Frustrating spins 1/2 on a 12-site fragment of the simple cubic lattice

All 12 sites have spin s = 1/2. H = Σ J Sᵢ·Sⱼ over 15 bonds:
J = 1 on 2–3, 5–6, 7–9, 7–11, 9–10, 11–12
J = −1 on 1–2, 1–7, 4–5, 4–7, 7–8
J = x on 2–8, 5–8, 8–10, 8–12
As x rises from 0, bound the first point x* at which the ground state's total spin changes.

Bounds are rounded outwards (lower ones down, upper ones up), and the intercepts and slopes of the states' lines are rounded up. Percentages come from the printed bounds.

Write H = A + xB. For x ≤ 0, Lieb–Mattis applies to the sublattices {1,2,4,5,7,8,10,12} and {3,6,9,11}, of spins 8×1/2 = 4 and 4×1/2 = 2, so S = 2. Let E be the lowest energy with S = 2, and F that of the other 6 sectors. Certified diagonalization (<0.1 s) gives, at x = 0:
S | multiplets | energy ≥ | slope ⟨B⟩ ≤
0 | 132 | −3.463 | −0.029
1 | 297 | −3.872 | 0.343
2 | 275 | −4.244 | 0.498
3 | 154 | −3.393 | 0.660
4 | 54 | −2.534 | 0.805
5 | 11 | −1.286 | 0.957
The one sector left out has energy ≥ 0.249.

Split B into solvable pieces, with S(…) summing spins:
  S₈·S(2,5,10,12) ≥ −(1/2)×(2 + 1) = −1.5
So B ≥ −1.5. By Weyl, F ≥ −3.872 − 1.5x while E's state at x = 0 gives E ≤ −4.243 + 0.498x, so x* ≥ 0.371/1.998 ≥ 0.185.

E and F are concave, so they lie above their chords and below their states' lines ⟨A⟩ + x⟨B⟩. The spin holds while one of E's lines is under F's chords, and has changed once one of F's lines is under E's chords. A coarse scan first finds the spin changed at x = 0.5, so start there.
x = 0.5: E ≥ −4.147 with line −4.015 − 0.262x, and F ≥ −4.335 (S = 1) with line −3.733 − 1.203x.
  −4.243 + 0.498x minus F's chord is −0.371 at 0 and 0.341 at 0.5, so x* ≥ 0.5×0.371/0.712 ≥ 0.26.
  −3.733 − 1.203x minus E's chord is 0.511 at 0 and −0.1875 at 0.5, so x* ≤ 0.5×0.511/0.6985 ≤ 0.37.
x = 0.3: E ≥ −4.139 with line −4.185 + 0.158x, and F ≥ −4.103 (S = 1) with line −3.77 − 1.106x.
  [0, 0.3] is safe: at worst, at 0.3, −4.137 < −4.103.
  −4.185 + 0.158x minus F's chord is −0.0346 at 0.3 and 0.229 at 0.5, so x* ≥ 0.3 + 0.2×0.0346/0.2636 ≥ 0.3262.
  −3.77 − 1.106x minus E's chord is 0.0372 at 0.3 and −0.176 at 0.5, so x* ≤ 0.3 + 0.2×0.0372/0.2132 ≤ 0.3349.
x = 0.34: E ≥ −4.1333 with line −4.1625 + 0.0863x, and F ≥ −4.1476 (S = 1) with line −3.7625 − 1.1323x.
  −4.1625 + 0.0863x minus F's chord is −0.03361 at 0.3 and 0.014442 at 0.34, so x* ≥ 0.3 + 0.04×0.03361/0.048052 ≥ 0.3279.
  −3.7625 − 1.1323x minus E's chord is 0.03681 at 0.3 and −0.014182 at 0.34, so x* ≤ 0.3 + 0.04×0.03681/0.050992 ≤ 0.3289.

So 0.3279 ≤ x* ≤ 0.3289. The width is 0.30% of the lower end, and Weyl's bound reached 56% of that end. To first order in x, S = 0 would cross at (−3.463 + 4.244)/(0.498 + 0.029) ≈ 1.48. Classical spins start to cant near 0.167. Further diagonalization finds a ground state with S = 1 at x = 0.33, 0.5, 1, 1.5, 2, 3, 5 and 10.